Forces and potentials from energy bounds for ¹A₁g, ³Eu and ¹Eu in two electrons on charges 3/2, 1, 1, 1 and 1 (centred square, R = 2 bohr)

Two electrons move in the continuum around fixed point charges: X(2), X(3), X(4) and X(5) go round a square, at a distance R from X(1) at its centre, where R = 2. In atomic units Ĥ = h₁ + h₂ + 1/r₁₂, with h = −∇²/2 − (3/2)/r_X(1) − 1/r_X(2) − 1/r_X(3) − 1/r_X(4) − 1/r_X(5). Energies omit the Coulomb energy among the centres, 4·(3/2)/2 + 4·1/2.828 + 2·1/4 ≈ 4.914. The point group is D4h, with X(1) at (0, 0, 0) and X(2) at (2.00, 0, 0) and the others placed by symmetry. In each of the sectors ¹A₁g (totally symmetric), ³Eu (transforming like x) and ¹Eu, the levels are E₀ ≤ E₁ ≤ …, with each multiplet counted once. What does an enclosure of E₀ prove about the exact state?

Bounds are rounded outwards (lower ones and ρ down, upper ones up), and the factor 2λ + 2c − s is rounded up. Relative widths come from the printed numbers.

Certified lower bounds on the levels of h include −3.1331 (1a₁g), −2.2014 (1eu), −1.9196 (2a₁g), −1.1670 (2eu) and −1.0778 (3eu). Their sums bound the levels of Ĥ, as the repulsion is positive. Bazley's projection, 1/r₁₂ ≥ (Q r₁₂ Q)⁻¹ with Q spanned by the pairs of 34 orbitals, restores part of it:

sector | some low configurations without repulsion | Bazley's E₀ ≥ | Bazley's E₁ ≥
¹A₁g | (1a₁g)² −6.2662, 1a₁g 2a₁g −5.0527, (1eu)² −4.4028 | −5.4940 | −4.4920
³Eu | 1a₁g 1eu −5.3345, 1a₁g 2eu −4.3001, 1a₁g 3eu −4.2109 | −4.8797 | −3.9816
¹Eu | 1a₁g 1eu −5.3345, 1a₁g 2eu −4.3001, 1a₁g 3eu −4.2109 | −4.7817 | −3.9621

A normalized ψ of K correlated Gaussians has λ = ⟨Ĥ⟩ and r = (Ĥ − λ)ψ. Even with half its kinetic energy, h is certified to stay above −4.7. So with T the electrons' kinetic energy and any s > 0, Ĥ + c ≥ (T + s)/2 for c = 9.4 + s/2. Given ρ ≤ E₁ and μ ≥ ⟨r|(Ĥ + c)⁻¹|r⟩, the weighted Temple inequality bounds λ − E₀ by ε = μ(ρ + c)/(ρ − λ). Where Bazley's bound on E₀ is closer, ε is the distance to that. The part χ of ψ orthogonal to the exact state lies above ρ and has ⟨χ|Ĥ − E₀|χ⟩ ≤ ε, so ‖χ‖² ≤ b = ε/(ρ − λ) and ⟨χ|T|χ⟩ ≤ τ = 2ε + (2λ + 2c − s)b. By hydrogen's inequality ⟨χ|1/r|χ⟩ ≤ ‖χ‖‖∇χ‖, its 1/r₁₂ is at most √(bτ), and its Σ1/r over both electrons twice that. For an operator A ≥ 0, √⟨A⟩ obeys the triangle inequality, so the exact mean lies between the two values (√⟨ψ|A|ψ⟩ ± √⟨χ|A|χ⟩)², once the larger is divided by 1 − b. Each step is rounded outwards, with μ covering the rounding of λ, and each ± has one more unit in its last digit for the rounding of the root before it. Each Σ1/r is averaged over equivalent centres.

¹A₁g has ρ = −4.492, s = 2 and c = 10.4. Some smaller bases give:

K | λ | μ | ε | b | τ | √(T in ψ) ± √τ | exact T
16 | −5.4479 | 0.00271 | 0.0168 | 0.0176 | 0.173 | 1.314 ± 0.417 | [0.8, 3.1]
32 | −5.44894 | 0.000419 | 0.00259 | 0.00271 | 0.0267 | 1.315 ± 0.165 | [1.32, 2.20]
64 | −5.449093 | 3.57×10⁻⁵ | 0.000221 | 0.000231 | 0.00227 | 1.3151 ± 0.0478 | [1.60, 1.86]

At K = 128 (110 s), λ = −5.4491058 and μ = 3.43×10⁻⁶. Rounding up, ε = 0.0000212, b = 0.0000212/0.9571058 = 2.22×10⁻⁵, τ = 2·0.0000212 + 7.91·2.22×10⁻⁵ = 0.000219 and √(bτ) = 6.98×10⁻⁵.

A | mean in ψ | its root ± √(bound in χ) | exact mean | relative width
T | 1.72940 | 1.3151 ± 0.0149 | [1.690, 1.769] | 4.6%
1/r₁₂ | 0.702946 | 0.83842 ± 0.00837 | [0.688, 0.718] | 4.3%
Σ1/r_X(1) | 2.50637 | 1.5832 ± 0.0120 | [2.468, 2.545] | 3.1%
Σ1/r_X(2) | 1.03047 | 1.0151 ± 0.0120 | [1.006, 1.055] | 4.8%

³Eu has ρ = −3.982, s = 2 and c = 10.4. Some smaller bases give:

K | λ | μ | ε | b | τ | √(T in ψ) ± √τ | exact T
16 | −4.8670 | 0.00562 | 0.0127 | 0.0144 | 0.157 | 1.366 ± 0.398 | [0.9, 3.2]
32 | −4.86918 | 0.00110 | 0.00796 | 0.00898 | 0.0974 | 1.367 ± 0.314 | [1.1, 2.9]
64 | −4.869588 | 0.000133 | 0.000962 | 0.00109 | 0.0119 | 1.367 ± 0.111 | [1.57, 2.19]

At K = 128 (61 s), λ = −4.869635 and μ = 1.48×10⁻⁵. Rounding up, ε = 0.000108, b = 0.000108/0.887635 = 0.000122, τ = 2·0.000108 + 9.07·0.000122 = 0.00133 and √(bτ) = 0.000403.

A | mean in ψ | its root ± √(bound in χ) | exact mean | relative width
T | 1.86923 | 1.3672 ± 0.0366 | [1.77, 1.98] | 11%
1/r₁₂ | 0.44169 | 0.6646 ± 0.0202 | [0.415, 0.470] | 12%
Σ1/r_X(1) | 1.95894 | 1.3996 ± 0.0285 | [1.87, 2.04] | 8.7%
Σ1/r_X(2) | 1.06053 | 1.0298 ± 0.0285 | [1.00, 1.13] | 12%

¹Eu has ρ = −3.963, s = 2 and c = 10.4. Some smaller bases give:

K | λ | μ | ε | b | τ | √(T in ψ) ± √τ | exact T
16 | −4.7546 | 0.00637 | 0.0271 | 0.0343 | 0.374 | 1.399 ± 0.613 | [0.6, 4.2]
32 | −4.7571 | 0.00132 | 0.0107 | 0.0135 | 0.147 | 1.400 ± 0.385 | [1.0, 3.3]
64 | −4.75763 | 0.000193 | 0.00157 | 0.00198 | 0.0216 | 1.400 ± 0.148 | [1.56, 2.41]

At K = 128 (61 s), λ = −4.757702 and μ = 2.29×10⁻⁵. Rounding up, ε = 0.000186, b = 0.000186/0.794702 = 0.000235, τ = 2·0.000186 + 9.29·0.000235 = 0.00256 and √(bτ) = 0.000776.

A | mean in ψ | its root ± √(bound in χ) | exact mean | relative width
T | 1.95950 | 1.3998 ± 0.0507 | [1.82, 2.11] | 15%
1/r₁₂ | 0.52036 | 0.7214 ± 0.0280 | [0.480, 0.562] | 16%
Σ1/r_X(1) | 2.03031 | 1.4249 ± 0.0395 | [1.91, 2.15] | 12%
Σ1/r_X(2) | 1.04802 | 1.0237 ± 0.0395 | [0.96, 1.14] | 17%

The total energy E is E₀ ∈ [λ − ε, λ] plus the centres' own [4.9142, 4.9143]. The virial theorem gives the force on a uniform stretch, −R dE/dR = E + ⟨T⟩:

state | E | E + ⟨T⟩ | dE/dR | the frame tends to
¹A₁g | [−0.5350, −0.5348] | [1.1550, 1.2342] | [−0.618, −0.577] | expand
³Eu | [0.0444, 0.0447] | [1.8144, 2.0247] | [−1.02, −0.90] | expand
¹Eu | [0.1563, 0.1566] | [1.9763, 2.2666] | [−1.14, −0.98] | expand

The exact means are ordered (with overlapping ones in braces) as follows.
T: ¹A₁g < {³Eu, ¹Eu}
1/r₁₂: ³Eu < ¹Eu < ¹A₁g
Σ1/r_X(1): {³Eu, ¹Eu} < ¹A₁g
Σ1/r_X(2): {¹Eu, ³Eu, ¹A₁g}